Ising model on the double hcp lattice, with J₁, J₁′, J₁″, J₄′ and h

The infinite double hcp lattice has sites (0,0,0), (0,0,2) of type A and (0,1,−1), (1,0,1) of type B, repeated with periods (1,1,0), (−1,2,0) and (0,0,4), with metric R² = x² + xy + y² + 2z². Each site has a spin σ = ±1, and H = Σ J σᵢσⱼ − Σ h σᵢ, counting each pair once, with couplings labelled by symmetry class.

class | R² | example | pairs per site
1 | 3 | (0,0,0) to (1,0,1), A–B | 3
1′ | 3 | (0,0,0) to (1,1,0), A–A | 3/2
1″ | 3 | (1,0,1) to (0,2,1), B–B | 3/2
4′ | 9 | (0,0,0) to (3,0,0), A–A | 3/2

Bound the ground-state energy per site, E₀, for (J₁, J₁′, J₁″, J₄′, h) = (−4, 3, 2, 4, 6), (3, 3, −1, 1, 3), (6, 1, 5, 1, 20) and (5, −3, −4, 4, 27).

With spatial averages M = ⟨σ⟩ and C = ⟨σᵢσⱼ⟩, the energy per site is E = 3J₁C₁ + (3/2)J₁′C₁′ + (3/2)J₁″C₁″ + (3/2)J₄′C₄′ − (1/2)hM_A − (1/2)hM_B. An inequality that holds in every state of a small cluster can be averaged over all the cluster's symmetry images. That makes it a linear constraint on these moments in any configuration, periodic or not. Below, a, b, c, … are the values on a cluster's sites, in order, and brackets give the classes of their pairs. Each step adds a constraint that the last optimum violates, and minimizes E again. The steps were picked from a wider search, with the final certificate known.

For (−4, 3, 2, 4, 6), E = −3M_A − 3M_B − 12C₁ + (9/2)C₁′ + 3C₁″ + 6C₄′. Term by term, E ≥ −63/2 at the moments (M_A, M_B, C₁, C₁′, C₁″, C₄′) = (1, 1, 1, −1, −1, −1).
On the pair a (0,0,0), b (3,0,0) [types AA; in class 4′], L₁ = ⟨(1−a)(1−b)⟩ = 1 − 2M_A + C₄′ ≥ 0. It was −2 at the last optimum; now linear programming gives E ≥ −57/2 at (0, 1, 1, −1, −1, −1).
On (1,0,1), (0,2,1) [types BB; in class 1″], L₂ = ⟨(1−a)(1−b)⟩ = 1 − 2M_B + C₁″ ≥ 0. It was −2; now E ≥ −51/2 at (0, 0, 1, −1, −1, −1).
On the equilateral triangle a (0,0,0), b (1,1,0), c (1,0,1) [types AAB; ac, bc in class 1; ab in 1′], ⟨(a+b−c)²⟩ = 3 − 4C₁ + 2C₁′ ≥ 1, as the sum is odd, so L₃ = 1 − 2C₁ + C₁′ ≥ 0. It was −2; now E ≥ −33/2 at (0, 0, 1, 1, −1, −1).
On (0,0,0), (3,0,0), (0,3,0) [types AAA; all pairs in class 4′], (a+b+c)² ≥ 1 gives L₄ = 1 + 3C₄′ ≥ 0. It was −2; now E ≥ −27/2 at (1/3, 0, 1, 1, −1, −1/3).
On (0,0,0), (0,−1,1), (1,0,1) [types ABB; ab, ac in 1; bc in 1″], (b+c−a)² ≥ 1 gives L₅ = 1 − 2C₁ + C₁″ ≥ 0. It was −2; now E ≥ −21/2 at (1/3, 1, 1, 1, 1, −1/3).
On the regular tetrahedron a (0,0,0), b (0,−1,1), c (1,0,1), d (−1,1,1) [types ABBB; ab, ac, ad in 1; bc, bd, cd in 1″], ⟨(b+c+d−a−1)²⟩ = 5 + 2M_A − 6M_B − 6C₁ + 6C₁″ ≥ 1, so L₆ = 2 + M_A − 3M_B − 3C₁ + 3C₁″ ≥ 0. It was −2/3; now E ≥ −59/6 at (1/3, 1, 7/9, 5/9, 1, −1/3).
The certificate is E + 59/6 = 2L₁ + (9/2)L₃ + (4/3)L₄ + L₆, in which no term is negative. From above, a search of periodic cells suggests σ = −1 only where x − y ≡ 0, 1, 8 mod 9 (12-site cell). Per cell 8 of 36, 8 of 18, 8 of 18 and 12 of 18 pairs are antiparallel, and the moments are (1/3, 1/3, 5/9, 1/9, 1/9, −1/3), so E₀ = −59/6.
Relative to the ordering energy (a uniformly random configuration’s energy minus this one’s), 59/6, the gap went 220%, 190%, 159%, 68%, 37%, 6.8%, 0, and dropping one constraint reopens it to 27% (L₁), 92% (L₃), 27% (L₄) or 6.8% (L₆). The simpler choice of σ = −1 only where x + y + z ≡ 0 mod 2 (8-site cell) has moments (0, 0, 1/3, −1/3, −1/3, −1/3), so the certificate's nonzero term is L₁ = 2/3, and it lies 2·(2/3) = 4/3 above the lower bound.

For (3, 3, −1, 1, 3), E = −(3/2)M_A − (3/2)M_B + 9C₁ + (9/2)C₁′ − (3/2)C₁″ + (3/2)C₄′. With L₁ to L₆, E ≥ −35/2 at (1/3, 1, −1, −1, 1, −1/3).
On (0,0,0), (1,0,1) [types AB; in class 1], L₇ = ⟨(1−a)(1−b)⟩ = 1 − M_A − M_B + C₁ ≥ 0. It was −4/3; now E ≥ −31/2 at (1/3, −1/3, −1, −1, 1, −1/3).
On the sites of L₃, (a+b+c)² ≥ 1 gives L₈ = 1 + 2C₁ + C₁′ ≥ 0. It was −2; now E ≥ −8 at (1/3, 2/3, 0, −1, 1, −1/3).
On (2,−1,0), (0,0,0), (1,1,0) [types AAA; all pairs in class 1′], (a+b+c)² ≥ 1 gives L₉ = 1 + 3C₁′ ≥ 0. It was −2; now E ≥ −15/2 at (1/3, 1/3, −1/3, −1/3, 1, −1/3).
On the regular tetrahedron a (2,−1,0), b (0,0,0), c (1,1,0), d (1,0,1) [types AAAB; ad, bd, cd in 1; ab, ac, bc in 1′], ⟨(a+b+c+d−1)²⟩ = 5 − 6M_A − 2M_B + 6C₁ + 6C₁′ ≥ 1, so L₁₀ = 2 − 3M_A − M_B + 3C₁ + 3C₁′ ≥ 0. It was −4/3, but (−1/3, 1, −1/3, −1/3, 1, −1/3) still reaches −15/2.
On the centred triangle a (0,0,0), b (3,0,0), c (1,1,0), d (0,3,0) [types AAAA; ac, bc, cd in 1′; ab, ad, bd in 4′], ⟨(a+b+c+d+1)²⟩ = 5 + 8M_A + 6C₁′ + 6C₄′ ≥ 1, so L₁₁ = 2 + 4M_A + 3C₁′ + 3C₄′ ≥ 0. It was −4/3; now E ≥ −103/14 at (−1/7, 5/7, −3/7, −1/7, 1, −1/3).
On the tetrahedron a (0,0,0), b (1,0,1), c (0,2,1), d (0,3,0) [types ABBA; ab, cd in 1; bc in 1″; da in 4′], one of a ≠ b, b = c, c ≠ d, d ≠ a must fail. Their failure rates obey 2(1 + C₁)/2 + (1 − C₁″)/2 + (1 + C₄′)/2 ≥ 1, or L₁₂ = 2 + 2C₁ − C₁″ + C₄′ ≥ 0. It was −4/21; now E ≥ −36/5 at (−1/5, 4/5, −2/5, −1/5, 1, −1/5).
On a (2,−1,0), b (0,0,0), c (3,0,0), d (1,1,0), e (1,0,1) [types AAAAB], add these lines, whose means follow the arrows:
  c → M_A
  −e → −M_B
  ae + be + de → 3C₁
  ab + ac + ad + bd + cd → 5C₁′
  bc → C₄′
Over 2⁵ states the least sum is −3, so L₁₃ = 3 + M_A − M_B + 3C₁ + 5C₁′ + C₄′ ≥ 0. It was −2/5; now E ≥ −99/14 at (−1/7, 5/7, −3/7, −1/7, 1, −1/7).
On the octahedron a (2,0,−1), b (2,−1,0), c (0,0,0), d (3,0,0), e (1,1,0), f (1,0,1) [types BAAAAB], add:
  −(b + e) → −2M_A
  −(a + f) → −2M_B
  ab + ad + ae + bf + cf + ef → 6C₁
  bc + bd + be + ce + de → 5C₁′
  cd → C₄′
Over 2⁶ states the least sum is −4, so L₁₄ = 4 − 2M_A − 2M_B + 6C₁ + 5C₁′ + C₄′ ≥ 0. It was −4/7; now E ≥ −27/4 at (0, 1/2, −1/2, 0, 1, 0).
The certificate is E + 27/4 = (3/8)L₇ + (27/16)L₈ + (15/16)L₁₂ + (9/16)L₁₄ + (9/16)(1 − C₁″). Take σ = −1 only at (0,0,0), (1,1,0), (0,3,0), (0,0,2), (3,0,2), (1,1,2), with periods (2,2,0), (−2,4,0), (0,0,4) (16-site cell). Per cell 36 of 48, 12 of 24, 0 of 24 and 12 of 24 pairs are antiparallel, and the moments are (−1/2, 1, −1/2, 0, 1, 0), so E₀ = −27/4.
Relative to the ordering energy, 27/4, the gap went 159%, 130%, 19%, 11%, 11%, 9.0%, 6.7%, 4.8%, 0, and dropping one constraint reopens it to 3.7% (L₇), 26% (L₈), 6.2% (L₁₂) or 4.8% (L₁₄). The simpler choice of σ = −1 only where 2x + 3z ≡ 0, 2 mod 6 (12-site cell) has moments (−1/3, 1, −1/3, −1/3, 1, 1), so the certificate's nonzero term is L₁₂ = 4/3, and it lies (15/16)·(4/3) = 5/4 above the lower bound.

For (6, 1, 5, 1, 20), E = −10M_A − 10M_B + 18C₁ + (3/2)C₁′ + (15/2)C₁″ + (3/2)C₄′. With L₁ to L₁₄, E ≥ −49/2 at (1/3, −1/3, −1, 1, −1, −1/3).
On the sites of L₅, (a+b+c)² ≥ 1 gives L₁₅ = 1 + 2C₁ + C₁″ ≥ 0. It was −2; now E ≥ −31/2 at (1, 0, 0, 1/3, −1, 1).
On (0,0,0), (1,1,0) [types AA; in class 1′], L₁₆ = ⟨(1−a)(1−b)⟩ = 1 − 2M_A + C₁′ ≥ 0. It was −2/3, but (3/5, 1/5, −1/5, 1/5, −3/5, 1/5) still reaches −31/2.
On the sites of L₆, ⟨(a+b+c+d−1)²⟩ = 5 − 2M_A − 6M_B + 6C₁ + 6C₁″ ≥ 1, so L₁₇ = 2 − M_A − 3M_B + 3C₁ + 3C₁″ ≥ 0. It was −8/5; now E ≥ −247/18 at (1/3, 1/9, −5/9, 7/27, 1/9, −1/3).
On a (0,1,−1), b (0,0,0), c (1,1,0), d (−1,2,0), e (0,3,0), f (1,0,1), g (0,2,1) [types BAAAABB], add:
  −b − 2(c + d) → −5M_A
  −a − 2(f + g) → −5M_B
  2(cf + cg + dg) + ac + ad + bf → 9C₁
  2cd − (bd + ce + de) → −C₁′
  2fg → 2C₁″
  be → C₄′
  df − ae → 0, in a further class 2, with R² = 6
Over 2⁷ states the least sum is −7, so L₁₈ = 7 − 5M_A − 5M_B + 9C₁ − C₁′ + 2C₁″ + C₄′ ≥ 0. It was −16/27; now E ≥ −185/14 at (5/7, −1/7, −3/7, 3/7, −1/7, 3/7).
The certificate is E + 185/14 = (9/14)L₁ + (9/14)L₇ + (11/14)L₁₀ + (3/2)L₁₅ + (10/7)L₁₇ + (6/7)L₁₈. Take σ = −1 only where 4x − y ≡ 0, 2, 7, 8, 10, 11, 13, 14, 19 mod 21 (28-site cell). Per cell 60 of 84, 12 of 42, 24 of 42 and 12 of 42 pairs are antiparallel, which matches the optimum, so E₀ = −185/14.
Relative to the ordering energy, 185/14, the gap went 85%, 17%, 17%, 3.8%, 0, and dropping one constraint reopens it to 2.5% (L₁), 5.9% (L₁₀), 11% (L₁₅), 17% (L₁₇) or 3.8% (L₁₈). Dropping just L₇ costs nothing. As C₁ = −3/7 − (3/14)L₁ − (5/7)L₇ + (1/14)L₁₀ − (1/7)L₁₇ + (3/14)L₁₈, any configuration within ε of E₀ has −3/7 − (10/9)ε ≤ C₁ ≤ −3/7 + (1/4)ε.

For (5, −3, −4, 4, 27), E = −(27/2)M_A − (27/2)M_B + 15C₁ − (9/2)C₁′ − 6C₁″ + 6C₄′. With L₁ to L₁₈, E ≥ −53/2 at (1/3, 1/3, −1/3, 1, 1, −1/3).
On (0,0,0), (3,0,0), (1,1,0) [types AAA; ac, bc in 1′; ab in 4′], (a+b−c)² ≥ 1 gives L₁₉ = 1 − 2C₁′ + C₄′ ≥ 0. It was −4/3; now E ≥ −47/2 at (1/3, 1/3, −1/3, 1/3, 1, −1/3).
On a (0,0,0), b (3,0,0), c (1,1,0), d (−1,2,0), e (0,3,0), f (1,0,1), g (0,2,1) [types AAAAABB], add:
  af + dg + eg − cf → 2C₁
  −(ac + bc + ce) → −3C₁′
  −2fg → −2C₁″
  ab + ae + be → 3C₄′
  bf − df → 0, in class 2
Over 2⁷ states the least sum is −4, so L₂₀ = 4 + 2C₁ − 3C₁′ − 2C₁″ + 3C₄′ ≥ 0. It was −2/3; now E ≥ −23 at (1/3, 2/3, 0, 1/3, 1, −1/3).
The certificate is E + 23 = (7/8)L₄ + (27/2)L₇ + (9/8)L₁₉ + (3/4)L₂₀ + (9/2)(1 − C₁″). Take σ = −1 only at (0,0,−2), (0,0,0), (0,3,0), (3,0,2), with periods (1,1,0), (6,−6,0), (3,−3,4) (16-site cell). Per cell 24 of 48, 8 of 24, 0 of 24 and 16 of 24 pairs are antiparallel, and the moments are (0, 1, 0, 1/3, 1, −1/3), so E₀ = −23.
Relative to the ordering energy, 23, the gap went 15%, 2.2%, 0, and dropping one constraint reopens it to 3.6% (L₄), 31% (L₇), 2.2% (L₁₉) or 2.2% (L₂₀). The simpler choice of σ = −1 only where x − y ≡ 0 mod 9 (12-site cell) has moments (1/3, 1, 1/3, 1/9, 1, −1/3), so the certificate's nonzero terms are L₁₉ = 4/9 and L₂₀ = 4/3, and it lies (9/8)·(4/9) + (3/4)·(4/3) = 3/2 above the lower bound.

The searches whose results were kept took 1 s.